Eight spins with all-to-all anisotropic exchange: bounds from sums of squares

Eight spins ½ in a fully symmetric state have ferromagnetic couplings along x and ferromagnetic ones along y, in a field (1.5, 0, 20). On the 9 states of S = 4, with [S_x, S_y] = iS_z,
H = −2 S_x² − S_y² − 1.5 S_x − 20 S_z.
Bound the lowest eigenvalue E.

Bounds are rounded outwards (lower ones down, upper ones up). Gaps and percentages come from the printed numbers, unless stated otherwise.

A coherent state along the unit vector n has ⟨S_x²⟩ = 14 n_x² + 2, so ⟨H⟩ = −28 n_x² − 14 n_y² − 6 n_x − 80 n_z − 6. At n = (0.23, 0, √0.9471), E ≤ −86.716. At the unrounded minimum the curvatures of ⟨H⟩/S are 7.2816 and 13.547, so harmonic fluctuations would lower its −86.7165 by (√13.547 − √7.2816)²/4, to −86.9577 (uncertified). With m the projection on the unrounded best n, the states m = 3 and 2 lie 10.4 and 23.5 above m = 4, and |⟨4|H|2⟩| ≈ 2.37. Mixing m ≥ 2 gives E ≤ −86.9551 and m ≥ 0 gives E ≤ −86.9647.

Berezin–Lieb. H is an integral over coherent-state projectors, which resolve the identity, of a function found by S_x → 5 n_x and S_x² → 5·5.5 n_x² − 2.5. So E is at least that function's minimum on the sphere. The function is −55 n_x² − 27.5 n_y² − 7.5 n_x − 100 n_z + 7.5. Adding 61.325 (n² − 1) and completing squares, E ≥ 7.5 − 61.325 − 3.75²/6.325 − 50²/61.325 ≥ −96.815.

Real squares. Adding 2.43 times the Casimir S_x² + S_y² + S_z² = 20 gives H + 48.6 = 0.43 S_x² + 1.43 S_y² + 2.43 S_z² − 1.5 S_x − 20 S_z. Completing each square, E ≥ −48.6 − 0.75²/0.43 − 10²/2.43 ≥ −91.061. Equality would need the sharp values S_x ≈ 1.74, S_y = 0 and S_z ≈ 4.12, against ΔS_x ΔS_y ≥ |⟨S_z⟩|/2 ≈ 2.06.

Complex squares are positive too, and bring in the commutators:
A = 0.47 S_x + 0.76 iS_y − 0.365, A†A = 0.2209 S_x² + 0.5776 S_y² − 0.3431 S_x − 0.3572 S_z + 0.133225,
B = 2.47 S_z − 0.77 iS_y − 9.62, B†B = 0.5929 S_y² + 6.1009 S_z² − 1.9019 S_x − 47.5228 S_z + 92.5444.
With 2.47 times the Casimir,
H + 49.4 = 0.47 S_x² + 1.47 S_y² + 2.47 S_z² − 1.5 S_x − 20 S_z = A†A/0.47 + B†B/2.47 + r S_y² − 0.365²/0.47 − 9.62²/2.47,
where r = 1.47 − 0.76²/0.47 − 0.77²/2.47 ≈ 0.0010 > 0. So E ≥ −49.4 − 0.365²/0.47 − 9.62²/2.47 ≥ −87.151.

Diagonalization gives E ≤ −86.964991, which is about 0.248 below the best coherent state's −86.7165. Gaps are shares of that 0.248. The ground state's unrounded moments give ⟨A†A/0.47⟩ ≈ 0.082, ⟨B†B/2.47⟩ ≈ 0.10 and ⟨r S_y²⟩ ≈ 0.0015. The harmonic estimate is too high by 2.9%. The best sums of squares of polynomials of degree d in the spin give these bounds, beside the (uncertified) moments of their dual solutions. Each row has its own certificate, which isn't printed, so d = 1 can beat the rounded squares above.
d | operators | E ≥ | gap | ⟨S_x²⟩ | ⟨S_y²⟩ | ⟨S_z²⟩ | ⟨S_x⟩ | ⟨S_z⟩ | time
1 | 4 | −87.148090 | 74% | 3.67 | 1.21 | 15.12 | 0.75 | 3.87 | 20 ms
2 | 9 | −86.964993 | 0.00081% | 3.22 | 1.51 | 15.27 | 0.84 | 3.89 | 70 ms
exact | – | −86.964992 | – | 3.22 | 1.51 | 15.27 | 0.84 | 3.89 | –

For other spins, with the linear terms multiplied by S/4, the energy, that scale and each method's gap are below. The row S = 4 uses the figures above, and the others unrounded ones.
S | E ≤ | scale | Berezin–Lieb | real squares | d = 1 | d = 2
2 | −23.230 | 0.0930 | 6036% | 2048% | 189% | ≤0.01%
4 | −86.964 | 0.248 | 3972% | 1652% | 74% | 0.00081%
8 | −335.900 | 0.554 | 3409% | 1553% | 31% | ≤0.01%
16 | −1319.706 | 1.14 | 3288% | 1552% | 14% | ≤0.01%